The low levels of Li₂H₃⁸⁺ as a piece of the square lattice

Nuclei 1–5, of charges 1, 3, 1, 3, 1, are fixed in the xy plane at (0,0), (0,1), (0,2), (1,2) and (2,2), in units of 1.2. An electron in ℝ³, at distances r₁, …, r₅ from them, has H = −½Δ − 1/r₁ − 3/r₂ − 1/r₃ − 3/r₄ − 1/r₅ in atomic units. Which levels lie below −3.38, and in what order?

Bounds are rounded outwards (lower ones down, upper ones up). Gaps come from the printed bounds.

The point group C₂v makes the sites within {1,5} and {2,4} equivalent. Its 4 symmetry sectors are named here by a function that belongs to each, about the centroid, (s) being the invariant one. The second level of (s) is called 2(s). One s orbital on each of the 5 sites spans 3×(s) and 2×(x+y), and the 15 p orbitals span 5×(s), 3×(z), 5×(x+y) and 2×(z(x+y)).

The table gives the distances Rᵢⱼ and, from their unrounded values, the potential of the other charges Zⱼ and ⟨H⟩ (rounded up) in each nucleus's own 1s orbital.
site | to 1 | to 2 | to 3 | to 4 | to 5 | Σ Zⱼ/Rᵢⱼ | 1s energy
1 | 0 | 1.2 | 2.4 | 2.68 | 3.39 | 4.33 | −4.29
2 | 1.2 | 0 | 1.2 | 1.70 | 2.68 | 3.81 | −8.30
3 | 2.4 | 1.2 | 0 | 1.2 | 2.4 | 5.83 | −5.31

By Birman–Schwinger, the levels below −(2.6)²/2 are as many as the eigenvalues above 2.6 of Σ ZᵢPᵢₙ/n, where Zᵢ is site i's charge and Pᵢₙ projects on its shell n of Sturmians (hydrogen orbitals with exponent 2.6) in the inner product of −½Δ + 3.38. Past shell N, replacing 1/n by 0 can only lower that count, and by 1/(N+1) only raise it. The larger count is finite once 9/(N+1) < 2.6, from N = 3 on. Interval arithmetic gives these numbers of levels in each sector, and of states in all:
N | (s) | (z) | (x+y) | (z(x+y)) | states | time
2 | ≥1 | ≥0 | ≥1 | ≥0 | ≥2 | 7 ms
3 | 2–9 | 1–3 | 1–6 | 0–1 | 4–19 | 20 ms
4 | 3–5 | 1 | 1–4 | 0–1 | 5–11 | 20 ms
6 | 4 | 1 | 2–3 | 1 | 8–9 | 50 ms
8 | 4 | 1 | 3 | 1 | 9 | 0.1 s
So exactly 9 states, not counting spin, lie below −3.38.

Moving the exponent from 2.6 until a count changes encloses each level E.
level | N=4 (0.1 s) | N=8 (0.4 s) | N=12 (3.5 s) | functions | last gap/(−E)
1(s) | [−9.43, −7.45] | [−8.68, −8.34] | [−8.60, −8.47] | 931 | 2%
2(s) | [−5.68, −4.41] | [−5.29, −5.17] | [−5.259, −5.225] | 931 | 0.7%
3(s) | [−5.00, −3.59] | [−4.64, −4.49] | [−4.602, −4.561] | 931 | 0.9%
4(s) | [−4.64, −3.26] | [−4.23, −4.01] | [−4.174, −4.110] | 931 | 2%
1(z) | [−4.74, −4.08] | [−4.598, −4.566] | [−4.5925, −4.5868] | 733 | 0.1%
1(x+y) | [−9.20, −6.61] | [−8.29, −7.84] | [−8.18, −8.02] | 889 | 2%
2(x+y) | [−4.75, −3.05] | [−4.27, −4.12] | [−4.231, −4.195] | 889 | 0.9%
3(x+y) | [−4.14, −2.61] | [−3.71, −3.55] | [−3.672, −3.628] | 889 | 1%
1(z(x+y)) | [−4.01, −2.78] | [−3.708, −3.639] | [−3.696, −3.683] | 697 | 0.4%
Of 27 pairs of levels in different sectors, these columns order 12, 24 and 26. N = 12 proves 1(s) < 1(x+y) < 2(s) < (3(s), 1(z), overlapping) < 2(x+y) < 4(s) < 1(z(x+y)) < 3(x+y).

The counts are also what Lehmann's method needs. If (H−λ)(H+3.38) is negative on the span of m independent trial functions of a sector, the top m of its counted levels lie above λ. With Ritz's upper bounds, even-tempered s, p, d and f Gaussians of that symmetry give
1(s) in [−8.54618, −8.54606], 2(s) in [−5.24546, −5.24531], 3(s) in [−4.58637, −4.58588] and 4(s) in [−4.14959, −4.14897] (289 functions, 8.3 s);
1(z) in [−4.5925, −4.5909] (122 functions, 4.4 s).
Taking the better of each pair of bounds, 1(s) < 1(x+y) < 2(s) < 1(z) < 3(s) < 2(x+y) < 4(s) < 1(z(x+y)) < 3(x+y).

The first excitation, to 1(x+y), costs between 0.366 and 0.527.

With all lengths times 0.5, N = 12 gives 1(s) in [−12.946, −12.915], 1(x+y) in [−10.150, −10.095], 2(s) in [−7.0697, −7.0649], 1(z) in [−6.4557, −6.4534], 3(s) in [−5.5851, −5.5751], 2(x+y) in [−4.875, −4.848], 4(s) in [−4.918, −4.889], 1(z(x+y)) in [−4.3102, −4.3066] and 3(x+y) in [−4.323, −4.296]. So on the way 2(x+y) crosses 4(s).